NH₃⁹⁺ as an irregular cluster: a lower bound from the local energy, built term by term

An electron moves around these fixed nuclei, with positions (x, y, z) in bohr:
  1: charge 7 at (0, 0, 0)
  2: charge 1 at (0.18, −0.19, −0.09)
  3: charge 1 at (0.42, 0.08, −0.07)
  4: charge 1 at (0.48, −0.13, 0.01)
E is the ground-state energy. In atomic units, without the constant repulsion between the nuclei, H = −∇²/2 + V, where V is the sum over the nuclei of −(charge)/(distance from the nucleus). Write Δ for ∇².
A variational calculation with many Gaussians gives E ≈ −32.423 (computed). The task is to prove a lower bound without a basis set.

Terms that are alike share a coefficient, and are written as sums:
  Σ is over all the nuclei
  Σ_A is over nucleus 1
  Σ_B is over nucleus 2
  Σ_C is over nucleus 3
  Σ_D is over nucleus 4
  Σ_K is over the pair (3, 4), 0.23 apart
  Σ_L is over the pair (1, 2), 0.28 apart
  Σ_N is over the pair (2, 3), 0.36 apart
  Σ_O is over the pair (1, 3), 0.43 apart
Inside a sum, a is the electron's distance from the first nucleus and b from the second. So |∇a| = 1 and Δa = 2/a, and c = ∇a·∇b is the cosine of the angle between the directions to the two nuclei. Also r² = x² + y² + z².

The local energy of φ = exp(−S) is
  W = Hφ/φ = V + ΔS/2 − |∇S|²/2.
For any state ψ, integration by parts gives ⟨ψ|H − W|ψ⟩ = ∫|∇ψ − ψ∇φ/φ|²/2 ≥ 0, so E ≥ inf W (Barta's inequality). Here S must be finite inside the region. It may have cusps, but no kink across a surface, which would add a delta function to W. W is concave in the coefficients of S, so optimizing them is a convex problem with one constraint for each configuration, and only a few constraints are active. Adding a multiple of f to S changes W at the rate Δf/2 − ∇S·∇f. It can raise the best bound by at most its coefficient times the sum of these rates, weighted by the active constraints' Lagrange multipliers. Limits are for ε → 0⁺. Where W diverges, the constraint is that its leading coefficient is not negative, and the rates are those of that coefficient. The rates use the printed coefficients. Multipliers and optimized values are only computed. The multipliers add up to 1, apart from those where W diverges, and negligible ones are left out. “Proved” means that W ≥ the bound was verified for all configurations by interval arithmetic on boxes, with 1/r as a coordinate far away, and with each pole bounded through its coefficient. Proved bounds are rounded down, and the gaps and their percentages come from the bounds and E as printed.

Start with S = α Σ_A(a) + β Σ_B(a) + γ Σ_C(a) + δ Σ_D(a), a product of orbitals on all the nuclei. W's poles at the nuclei must not be negative, so α ≥ 7, β ≥ 1, γ ≥ 1 and δ ≥ 1. But far away all the ∇a are parallel, so |∇S|² tends to at least 100, and the best bound is only −50. S needs each cusp only near its own nucleus.

Each new term comes from a scan of simple ones, with additive constants sized from the variational calculation. Every candidate in turn is added, with all the coefficients roughly optimized, and one is picked by how close its bound comes to the computed E, with a penalty for a long formula. The other candidates shown are sampled afterwards, favouring those that gain, but leaving out any that beat it or nearly tie. Pairs of the candidates shown are tried too, though some may be skipped. A pair is kept only if it looks clearly better than those tried that include the term picked and have no tiny coefficient. The search also tries dropping a term that it added earlier. These tries are reported only when they are adopted.

Round 1. About 380 candidates are tried for a term ηf, including these:
  f = ln(5 Σ_A(exp(−6a)) + Σ_B(exp(−6a)) + Σ_C(exp(−6a)) + Σ_D(exp(−6a))).
  f = Σ_O((a − b)²/(a + b)²), Δf = Σ_O(4(a − b)/(a(a + b)²) − 4(a − b)/(b(a + b)²) + 4(1 − c)/(a + b)² − 4(a − b)²/(a(a + b)³) − 4(a − b)²/(b(a + b)³) + 12(1 + c)(a − b)²/(a + b)⁴).
  f = ln(Σ_A(exp(−4a)) + Σ_B(exp(−4a)) + Σ_C(exp(−4a)) + 0.7 Σ_D(exp(−4a))).
  f = Σ_A(a²/(0.5 + a)), Δf = Σ_A(6/(0.5 + a) − 6a/(0.5 + a)² + 2a²/(0.5 + a)³).
With all the coefficients optimized again:
  f | best η | bound
  ln(5 Σ_A(exp(−6a)) + Σ_B(exp(−6a)) + Σ_C(exp(−6a)) + Σ_D(exp(−6a))) | −0.39 | −33.1
  Σ_O((a − b)²/(a + b)²) | −0.29 | −42.8
  ln(Σ_A(exp(−4a)) + Σ_B(exp(−4a)) + Σ_C(exp(−4a)) + 0.7 Σ_D(exp(−4a))) | −0.63 | −33.9
  Σ_A(a²/(0.5 + a)) | −0.19 | −48.6
Keep ln(5 Σ_A(exp(−6a)) + Σ_B(exp(−6a)) + Σ_C(exp(−6a)) + Σ_D(exp(−6a))), so that S = α Σ_A(a) + β Σ_B(a) + γ Σ_C(a) + δ Σ_D(a) + η ln(5 Σ_A(exp(−6a)) + Σ_B(exp(−6a)) + Σ_C(exp(−6a)) + Σ_D(exp(−6a))).
With η = −0.39, δ = 0.09, γ = 0.12, β = 0.17 and α = 4.87, E ≥ −33.13 is proved, which leaves a gap of 0.71 to the computed E.
At the optimum, the active constraints are:
  (1) (0.1245, −0.0005, −0.1957), 0.22 from nucleus 2: multiplier 0.6
  (2) (−0.08, 0.02, 0.01), 0.083 from nucleus 1: multiplier 0.35
  (3) (0.3, −0.19, −0.12), 0.12 from nucleus 2: multiplier 0.05

Round 2. About 370 candidates are tried for a term ζf, including these:
  f = ln(Σ_A(exp(−15a)) + 0.2 Σ_B(exp(−15a)) + Σ_C(exp(−15a)) + Σ_D(exp(−15a))).
  f = ln(Σ(1/(0.1 + a)⁴)), for which, with m for the sum, ∇m = Σ((−4/(0.1 + a)⁵)∇a), Δm = Σ(20/(0.1 + a)⁶ − 8/(a(0.1 + a)⁵)) and Δf = Δm/m − |∇m|²/m².
  f = Σ_L(ln(a + b)), Δf = Σ_L(2/(a(a + b)) + 2/(b(a + b)) − 2(1 + c)/(a + b)²).
  f = Σ_K(ab/(a + b)), Δf = Σ_K(2a/(b(a + b)) + 2b/(a(a + b)) + 2c/(a + b) − 2a(2 + c)/(a + b)² − 2b(2 + c)/(a + b)² + 4ab(1 + c)/(a + b)³).
  f = ln(Σ_A(exp(−15a)) + Σ_B(exp(−15a)) + 2 Σ_C(exp(−15a)) + Σ_D(exp(−15a))).
Two more from the sample are left out, because their weighted sums of rates are unreliable.
With all the coefficients optimized again:
  f | rates at (1), (2), (3) | weighted sum | best ζ | bound
  ln(Σ_A(exp(−15a)) + 0.2 Σ_B(exp(−15a)) + Σ_C(exp(−15a)) + Σ_D(exp(−15a))) | 63, −66, 35 | 16 | 0.012 | −32.99
  ln(Σ(1/(0.1 + a)⁴)) | 46, −31, 47 | 19 | 0.0031 | −33.09
  Σ_L(ln(a + b)) | −6.8, −8.9, −9.7 | −7.7 | −0.038 | −32.88
  Σ_K(ab/(a + b)) | 1.3, −2.7, 1.9 | −0.07 | no gain (meaning under about 1% of what is left to gain)
  ln(Σ_A(exp(−15a)) + Σ_B(exp(−15a)) + 2 Σ_C(exp(−15a)) + Σ_D(exp(−15a))) | 51, −64, 21 | 9.3 | 0.010 | −33.08
Keep Σ_L(ln(a + b)), so that S = α Σ_A(a) + β Σ_B(a) + γ Σ_C(a) + δ Σ_D(a) + η ln(5 Σ_A(exp(−6a)) + Σ_B(exp(−6a)) + Σ_C(exp(−6a)) + Σ_D(exp(−6a))) + ζ Σ_L(ln(a + b)).
With ζ = −0.04, η = −0.373, δ = 0.11, γ = 0.1, β = 0.284 and α = 5.04, E ≥ −32.9 is proved, which leaves a gap of 0.48.
At the optimum, the active constraints are:
  (1) (0.17, 0.1, 0.19), 0.27 from nucleus 1: multiplier 0.31
  (2) (−0.079, 0.026, 0.013), 0.084 from nucleus 1: multiplier 0.31
  (3) (0.08, −0.1, −0.05), 0.14 from nuclei 1 and 2: multiplier 0.17
  (4) (0.13, 0.06, −0.23), 0.27 from nucleus 1: multiplier 0.14
  (5) (0.31, −0.21, −0.14), 0.14 from nucleus 2: multiplier 0.07
  (6) (ε, 0, 0), on nucleus 1: εW → α − 5.64η + 3.61ζ − 7 (to three digits), multiplier 0.2

Round 3. About 370 candidates are tried for a term κf, including these:
  f = Σ_O(ab/(a + b)), Δf = Σ_O(2a/(b(a + b)) + 2b/(a(a + b)) + 2c/(a + b) − 2a(2 + c)/(a + b)² − 2b(2 + c)/(a + b)² + 4ab(1 + c)/(a + b)³).
  f = Σ_O(ln(a + b)), Δf = Σ_O(2/(a(a + b)) + 2/(b(a + b)) − 2(1 + c)/(a + b)²).
  f = Σ_A(√(0.1 + a²)), Δf = Σ_A(3/√(0.1 + a²) − a²/((0.1 + a²)√(0.1 + a²))).
  f = ln(Σ_A(exp(−15a)) + 0.5 Σ_B(exp(−15a)) + Σ_C(exp(−15a)) + Σ_D(exp(−15a))).
  f = ln(Σ(1/(1 + a)²)), for which, with m for the sum, ∇m = Σ((−2/(1 + a)³)∇a), Δm = Σ(6/(1 + a)⁴ − 4/(a(1 + a)³)) and Δf = Δm/m − |∇m|²/m².
  f = ln(0.5 Σ_A(exp(−6a)) + Σ_B(exp(−6a)) + Σ_C(exp(−6a)) + Σ_D(exp(−6a))).
With all the coefficients optimized again:
  f | rates at (1), (2), (3), (4), (5), (6) | weighted sum | best κ | bound
  Σ_O(ab/(a + b)) | −1.56, 2.18, −0.404, −1.32, −1.06, 1.00 | 0.065 | no gain
  Σ_O(ln(a + b)) | −5.8, −6.4, 5.9, −3.8, −7.1, 2.3 | −3.3 | −0.042 | −32.81
  Σ_A(√(0.1 + a²)) | −1.5, 2.5, 1.7, −1.4, −2.9, 0 | 0.2 | no gain
  ln(Σ_A(exp(−15a)) + 0.5 Σ_B(exp(−15a)) + Σ_C(exp(−15a)) + Σ_D(exp(−15a))) | 73, −63, 24, 70, 41, −15 | 17 | 0.011 | −32.78
  ln(Σ(1/(1 + a)²)) | 2.60, 1.77, −8.23, 1.77, −0.186, −0.785 | 0.033 | no gain
  ln(0.5 Σ_A(exp(−6a)) + Σ_B(exp(−6a)) + Σ_C(exp(−6a)) + Σ_D(exp(−6a))) | 12, −3.8, −33, 8.8, 1.2, −3.7 | −2.5 | −0.028 | −32.84
Keep ln(Σ_A(exp(−15a)) + 0.5 Σ_B(exp(−15a)) + Σ_C(exp(−15a)) + Σ_D(exp(−15a))), so that S = α Σ_A(a) + β Σ_B(a) + γ Σ_C(a) + δ Σ_D(a) + η ln(5 Σ_A(exp(−6a)) + Σ_B(exp(−6a)) + Σ_C(exp(−6a)) + Σ_D(exp(−6a))) + ζ Σ_L(ln(a + b)) + κ ln(Σ_A(exp(−15a)) + 0.5 Σ_B(exp(−15a)) + Σ_C(exp(−15a)) + Σ_D(exp(−15a))).
With κ = 0.01, ζ = −0.035, η = −0.43, δ = 0.09, γ = 0.09, β = 0.255 and α = 4.86, E ≥ −32.79 is proved, which leaves a gap of 0.37.
At the optimum, the active constraints are:
  (1) (0.11, 0.09, 0.17), 0.22 from nucleus 1: multiplier 0.52
  (2) (−0.077, 0.026, 0.011), 0.082 from nucleus 1: multiplier 0.3
  (3) (0.13, −0.11, −0.06), 0.099 from nucleus 2: multiplier 0.18

Round 4. About 370 candidates are tried for a term νf, including these:
  f = Σ_O(ln(a + b)).
  f = Σ_N(ln(a + b)), Δf = Σ_N(2/(a(a + b)) + 2/(b(a + b)) − 2(1 + c)/(a + b)²).
  f = z/√(0.1 + r²), Δf = 3r²z/((0.1 + r²)²√(0.1 + r²)) − 5z/((0.1 + r²)√(0.1 + r²)).
  f = x/(0.03 + r²), Δf = 8r²x/(0.03 + r²)³ − 10x/(0.03 + r²)².
  f = (x³ − 3xy²)/(0.1 + r²)², Δf = −36x³/(0.1 + r²)³ + 108xy²/(0.1 + r²)³ + 24r²x³/(0.1 + r²)⁴ − 72r²xy²/(0.1 + r²)⁴.
  f = Σ_D(√(0.03 + a²)), Δf = Σ_D(3/√(0.03 + a²) − a²/((0.03 + a²)√(0.03 + a²))).
With all the coefficients optimized again:
  f | rates at (1), (2), (3) | weighted sum | best ν | bound
  Σ_O(ln(a + b)) | −4.9, −5.8, 5.3 | −3.3 | −0.036 | −32.69
  Σ_N(ln(a + b)) | −4.6, −13, 40 | 0.91 | 0.012 | −32.77
  z/√(0.1 + r²) | −16, −3.8, 6.8 | −8.2 | −0.0046 | −32.75
  x/(0.03 + r²) | −27, 370, −92 | 80 | 0.0017 | −32.70
  (x³ − 3xy²)/(0.1 + r²)² | 9.9, 11, 26 | 13 | 0.00093 | −32.77
  Σ_D(√(0.03 + a²)) | 1.16, −5.41, 6.06 | 0.071 | 0.61 | −32.75
Keep Σ_O(ln(a + b)), so that S = α Σ_A(a) + β Σ_B(a) + γ Σ_C(a) + δ Σ_D(a) + η ln(5 Σ_A(exp(−6a)) + Σ_B(exp(−6a)) + Σ_C(exp(−6a)) + Σ_D(exp(−6a))) + ζ Σ_L(ln(a + b)) + κ ln(Σ_A(exp(−15a)) + 0.5 Σ_B(exp(−15a)) + Σ_C(exp(−15a)) + Σ_D(exp(−15a))) + ν Σ_O(ln(a + b)).
With ν = −0.04, κ = 0.014, ζ = −0.03, η = −0.47, δ = 0.1, γ = 0.153, β = 0.224 and α = 4.756, E ≥ −32.7 is proved, which leaves a gap of 0.28.
At the optimum, the active constraints are:
  (1) (0.12, −0.09, −0.26), 0.21 from nucleus 2: multiplier 0.515
  (2) (0.06, −0.08, 0.22), 0.24 from nucleus 1: multiplier 0.25
  (3) (0.041, 0.054, −0.185), 0.20 from nucleus 1: multiplier 0.23
  (4) (0.14, −0.1, −0.07), 0.10 from nucleus 2: multiplier 0.004
  (5) (0.06, −0.06, −0.04), 0.094 from nucleus 1: multiplier 0.001
  (6) (ε, 0, 0), on nucleus 1: εW → α − 5.64η + 3.61ζ − 14.9κ + 2.31ν − 7 (to three digits), multiplier 3

Round 5. About 360 candidates are tried for a term τf, including these:
  f = ln(Σ_A(exp(−8a)) + 30 Σ_B(exp(−8a)) + Σ_C(exp(−8a)) + Σ_D(exp(−8a))).
  f = Σ_N(1/(0.1 + ab)), Δf = Σ_N(−2a/(b(0.1 + ab)²) − 2b/(a(0.1 + ab)²) − 2c/(0.1 + ab)² + 2a²/(0.1 + ab)³ + 2b²/(0.1 + ab)³ + 4abc/(0.1 + ab)³).
  f = Σ_N(1/(0.03 + ab)), Δf = Σ_N(−2a/(b(0.03 + ab)²) − 2b/(a(0.03 + ab)²) − 2c/(0.03 + ab)² + 2a²/(0.03 + ab)³ + 2b²/(0.03 + ab)³ + 4abc/(0.03 + ab)³).
  f = Σ_L(b/(0.5 + a)), Δf = Σ_L(2/(b(0.5 + a)) − 2b/(a(0.5 + a)²) − 2c/(0.5 + a)² + 2b/(0.5 + a)³).
With all the coefficients optimized again:
  f | rates at (1), (2), (3), (4), (5), (6) | weighted sum | best τ | bound
  ln(Σ_A(exp(−8a)) + 30 Σ_B(exp(−8a)) + Σ_C(exp(−8a)) + Σ_D(exp(−8a))) | −6.3, 19, 5.1, −110, −81, −1.8 | −3.2 | −0.021 | −32.641
  Σ_N(1/(0.1 + ab)) | 19, 43, 16, −250, −150, 0 | 23 | 0.00089 | −32.679
  Σ_N(1/(0.03 + ab)) | 120, 96, 71, −870, −330, 0 | 98 | 0.00013 | −32.682
  Σ_L(b/(0.5 + a)) | 2.0, −1.1, 0.92, 24, 21, −1.1 | −2.2 | −0.057 | −32.634
Keep Σ_L(b/(0.5 + a)), so that S = α Σ_A(a) + β Σ_B(a) + γ Σ_C(a) + δ Σ_D(a) + η ln(5 Σ_A(exp(−6a)) + Σ_B(exp(−6a)) + Σ_C(exp(−6a)) + Σ_D(exp(−6a))) + ζ Σ_L(ln(a + b)) + κ ln(Σ_A(exp(−15a)) + 0.5 Σ_B(exp(−15a)) + Σ_C(exp(−15a)) + Σ_D(exp(−15a))) + ν Σ_O(ln(a + b)) + τ Σ_L(b/(0.5 + a)).
With τ = −0.06, ν = −0.04, κ = 0.011, ζ = −0.023, η = −0.407, δ = 0.07, γ = 0.174, β = 0.341 and α = 4.976, E ≥ −32.65 is proved, which leaves a gap of 0.23.
At the optimum, the active constraints with the largest multipliers, apart from those where W diverges, are:
  (1) (−0.13, 0.02, 0.03), 0.13 from nucleus 1: multiplier 0.42
  (2) (0.09, 0, 0.24), 0.26 from nucleus 1: multiplier 0.21
  (3) (0.063, −0.043, −0.032), 0.083 from nucleus 1: multiplier 0.09
  (4) (0.12, 0.02, −0.03), 0.13 from nucleus 1: multiplier 0.09

Round 6. About 360 candidates are tried for a term ξf, including these:
  f = Σ_L((a − b)²/(a + b)²), Δf = Σ_L(4(a − b)/(a(a + b)²) − 4(a − b)/(b(a + b)²) + 4(1 − c)/(a + b)² − 4(a − b)²/(a(a + b)³) − 4(a − b)²/(b(a + b)³) + 12(1 + c)(a − b)²/(a + b)⁴).
  f = Σ_N(ln(0.1 + (a − b)²)), Δf = Σ_N(4(a − b)/(a(0.1 + (a − b)²)) − 4(a − b)/(b(0.1 + (a − b)²)) + 4(1 − c)/(0.1 + (a − b)²) + 8(a − b)²(c − 1)/(0.1 + (a − b)²)²).
  f = Σ_N(1/(a + b)), Δf = Σ_N(−2/(a(a + b)²) − 2/(b(a + b)²) + 4(1 + c)/(a + b)³).
  f = x/(0.1 + r²), Δf = 8r²x/(0.1 + r²)³ − 10x/(0.1 + r²)².
  f = Σ_O(ab/(a + b)).
  f = Σ_O(a/(0.5 + b)), Δf = Σ_O(2/(a(0.5 + b)) − 2a/(b(0.5 + b)²) − 2c/(0.5 + b)² + 2a/(0.5 + b)³).
  f = Σ_A(ln(0.1 + a²)), Δf = Σ_A(6/(0.1 + a²) − 4a²/(0.1 + a²)²).
With all the coefficients optimized again:
  f | best ξ | bound
  Σ_L((a − b)²/(a + b)²) | 0.0021 | −32.629
  Σ_N(ln(0.1 + (a − b)²)) | no gain
  Σ_N(1/(a + b)) | −0.0017 | −32.627
  x/(0.1 + r²) | 0.0049 | −32.593
  Σ_O(ab/(a + b)) | −0.021 | −32.631
  Σ_O(a/(0.5 + b)) | −0.025 | −32.631
  Σ_A(ln(0.1 + a²)) | 0.014 | −32.617
Keep x/(0.1 + r²), so that S = α Σ_A(a) + β Σ_B(a) + γ Σ_C(a) + δ Σ_D(a) + η ln(5 Σ_A(exp(−6a)) + Σ_B(exp(−6a)) + Σ_C(exp(−6a)) + Σ_D(exp(−6a))) + ζ Σ_L(ln(a + b)) + κ ln(Σ_A(exp(−15a)) + 0.5 Σ_B(exp(−15a)) + Σ_C(exp(−15a)) + Σ_D(exp(−15a))) + ν Σ_O(ln(a + b)) + τ Σ_L(b/(0.5 + a)) + ξx/(0.1 + r²).
With ξ = 0.005, τ = −0.07, ν = −0.04, κ = 0.01, ζ = −0.016, η = −0.392, δ = 0.128, γ = 0.192, β = 0.324 and α = 5.01, E ≥ −32.602 is proved, which leaves a gap of 0.18.

In all, S = 5.01 Σ_A(a) + 0.324 Σ_B(a) + 0.192 Σ_C(a) + 0.128 Σ_D(a) − 0.392 ln(5 Σ_A(exp(−6a)) + Σ_B(exp(−6a)) + Σ_C(exp(−6a)) + Σ_D(exp(−6a))) − 0.016 Σ_L(ln(a + b)) + 0.01 ln(Σ_A(exp(−15a)) + 0.5 Σ_B(exp(−15a)) + Σ_C(exp(−15a)) + Σ_D(exp(−15a))) − 0.04 Σ_O(ln(a + b)) − 0.07 Σ_L(b/(0.5 + a)) + 0.005x/(0.1 + r²)
gives E ≥ −32.602. The gap is 0.55% of the binding energy, −E.